Spin conditions in density-matrix bounds: ReH⁺, (7e, 7o)

The bond length is set to 1.66 Å. H is the Coulomb Hamiltonian of 7 electrons in the 7 natural orbitals of a CASSCF/def2-TZVP (core potential on Re) solution, averaged equally over ⁶A₁ and ⁴A₁, with 4 inner orbitals (2 a₁, 1 b₁, 1 b₂) kept full. This finite model is defined by its integrals in double precision, and its lower bounds say nothing about the continuum.

Orbitals (C2v labels; main atomic weights):
1 (a₁): σ; H 1s 56%, Re 5d 31%
2 (a₁): Re 5dδ
3 (b₁), 4 (b₂): Re 5dπ
5 (a₂): Re 5dδ
6 (a₁): σ on Re; Re 5d 48%, Re 6s 47%
7 (a₁): σ*; H 1s 38%, Re 6s 37%

The determinant Φ with occupations |2111110⟩ and unpaired spins up lies at −77.8416 hartree. E is H's lowest sextet eigenvalue, in millihartree (mEh) from there, and −E will be called the correlation energy. How much does each way of imposing the spin tighten the lower bound, and can the bounds order the sextet and the quartet of this H?

Energy bounds are rounded outwards (lower ones down, upper ones up). The gaps and percentages that follow come from the printed numbers, and are rounded up where marked ≤.

⟨H⟩ is linear in the one- and two-electron density matrices (the moments), so its minimum under conditions that every state obeys is a lower bound, here certified in interval arithmetic. The minimizing moments are called the optimum. With annihilators a, occupations n = a†a and their total N, ⟨B†B⟩ ≥ 0 for any linear combination B of monomials aa (D), a†a† (Q) or a†a (G). For aaa (T1) or a†aa (T2), the three-electron terms cancel in ⟨B†B + BB†⟩ ≥ 0. T2′ is ⟨B†B + CC†⟩ ≥ 0, where C is of type a†aa and B adds single annihilators to it.

Full CI (18 ⁶A₁ functions) gives a state Ψ with the leading weights |2111110⟩ 0.958, |0111112⟩ 0.024, |1111111⟩ 0.017, |0111121⟩ 0.0010 and occupations 1.933, 1.000, 1.000, 1.000, 1.000, 1.001, 0.066. Ψ proves E ≤ −29.503 and is numerically exact, so a lower bound's gap to that is its own slack. The lowest doublet (²A₁, led by |2111110⟩ 0.406, |2211100⟩ 0.148) is at most 95.3, the lowest quartet (⁴A₁, led by |2211100⟩ 0.496, |2011120⟩ 0.298) is at most 54.877 and the lowest octet (⁸A₁, led by |1111111⟩ 1.00) is at most 236.0.

With only ⟨X(N − 7)⟩ = 0, for X = 1 or a†a, every spin is admitted. ⟨X(S_z − 5/2)⟩ = 0 admits every S ≥ 5/2. ⟨S²⟩ = 35/4 on spin-averaged moments admits mixtures, such as 7/12 quartet and 5/12 octet (7/12×15/4 + 5/12×63/4 = 35/4). Those trial states give 7/12×54.877 + 5/12×236.0 ≈ 130.3, which is above E, so this mixture does no harm. One can also fix ⟨S²⟩ together with any S_z of the sextet. In the top component, S_z = 5/2, which is Ψ's and has 6 ↑ and 1 ↓ electrons, ⟨S₋S₊⟩ = 35/4 − 5/2×7/2 = 0, so ⟨XS₊⟩ = 0 as well.

Lower bounds on E, with gaps over the correlation energy:
imposed | moments | DQG | DQG+T1 | DQG+T1+T2′ | seconds | ⟨S²⟩ at DQG
no spin | 215 | −32.82 (11%) | −30.065 (1.9%) | −29.506 (0.010%) | 0.1/0.2/1 | 8.91
S², averaged | 215 | −32.63 (11%) | −29.578 (0.25%) | −29.506 (0.010%) | 0.1/0.2/1.3 | 8.75
S_z = 5/2 alone | 513 | −29.504 (≤ 0.0034%) | −29.504 (≤ 0.0034%) | −29.504 (≤ 0.0034%) | 0.3/0.6/2.7 | 8.75
S², S_z = 1/2 | 513 | −32.02 (8.5%) | −29.572 (0.23%) | −29.505 (≤ 0.0068%) | 0.4/0.7/4.9 | 8.75
S², S_z = 3/2 | 513 | −31.439 (6.6%) | −29.537 (0.12%) | −29.505 (≤ 0.0068%) | 0.4/0.7/4.7 | 8.75
S², S_z = 5/2, S₊ | 513 | −29.504 (≤ 0.0034%) | −29.504 (≤ 0.0034%) | −29.504 (≤ 0.0034%) | 0.3/0.6/2.7 | 8.75

The top component closes 99.97% of the averaged DQG gap. In a true sextet, the projection theorem gives that component's n↑, n↓ = n/2 ± 2/7 ⟨s·S⟩ for an orbital with occupation n and spin s. At the DQG optima (uncertified):
orbital | n↑, n↓ in Ψ | top component | averaged n | averaged ⟨s·S⟩ | implied n↑, n↓
1 | 0.969, 0.965 | 0.969, 0.965 | 1.921 | 0.006 | 0.962, 0.959
2 | 1.000, 0.000 | 1.000, 0.000 | 1.001 | 1.752 | 1.001, 0.000
3 | 0.999, 0.001 | 0.999, 0.001 | 1.001 | 1.755 | 1.002, −0.001
4 | 0.999, 0.001 | 0.999, 0.001 | 1.001 | 1.755 | 1.002, −0.001
5 | 0.999, 0.001 | 0.999, 0.001 | 1.001 | 1.754 | 1.002, −0.001
6 | 0.998, 0.003 | 0.998, 0.003 | 1.001 | 1.714 | 0.990, 0.011
7 | 0.036, 0.029 | 0.036, 0.029 | 0.074 | 0.014 | 0.041, 0.033
No sextet has n₃↑ = 1.002, n₄↑ = 1.002 or n₅↑ = 1.002.

With averaged moments, the DQG optimum violates T1, for example on orbitals 1 [σ], 6 [σ on Re] and 7 [σ*]. For B = a₇↑a₆↑a₁↑ (braces are anticommutators), {B†, B} = n₁↑n₆↑n₇↑ + (1−n₁↑)(1−n₆↑)(1−n₇↑) = 1 − n₁↑ − n₆↑ − n₇↑ + n₁↑n₆↑ + n₁↑n₇↑ + n₆↑n₇↑ has the mean 0.004 in the averaged Ψ, but −0.006 in that optimum.

With averaged moments, the DQG optimum violates T2, for example on orbitals 1 [σ], 6 [σ on Re] and 7 [σ*]. For B = a†₆↓a₇↑a₁↑, {B†, B} = n₁↑(1−n₆↓)n₇↑ + (1−n₁↑)n₆↓(1−n₇↑) = n₆↓ − n₁↑n₆↓ + n₁↑n₇↑ − n₆↓n₇↑ has the mean 0.005 in the averaged Ψ, but −0.005 in that optimum.

The quartet is bounded with averaged moments and ⟨S²⟩ = 15/4. With the top component's bounds and the two trial energies, that encloses its height above the sextet.
conditions | quartet ≥ | at least | at most
DQG | 14.4 | 14.4 − (−29.503) = 43.903 | 54.877 − (−29.504) = 84.381
DQG+T1 | 29.6 | 29.6 − (−29.503) = 59.103 | 54.877 − (−29.504) = 84.381
DQG+T1+T2′ | 43.88 | 43.88 − (−29.503) = 73.383 | 54.877 − (−29.504) = 84.381
DQG proves that the sextet is the lower of the two in these orbitals, and the last rung pins the splitting to a width of 10.998, or 13% of the trial energies' difference.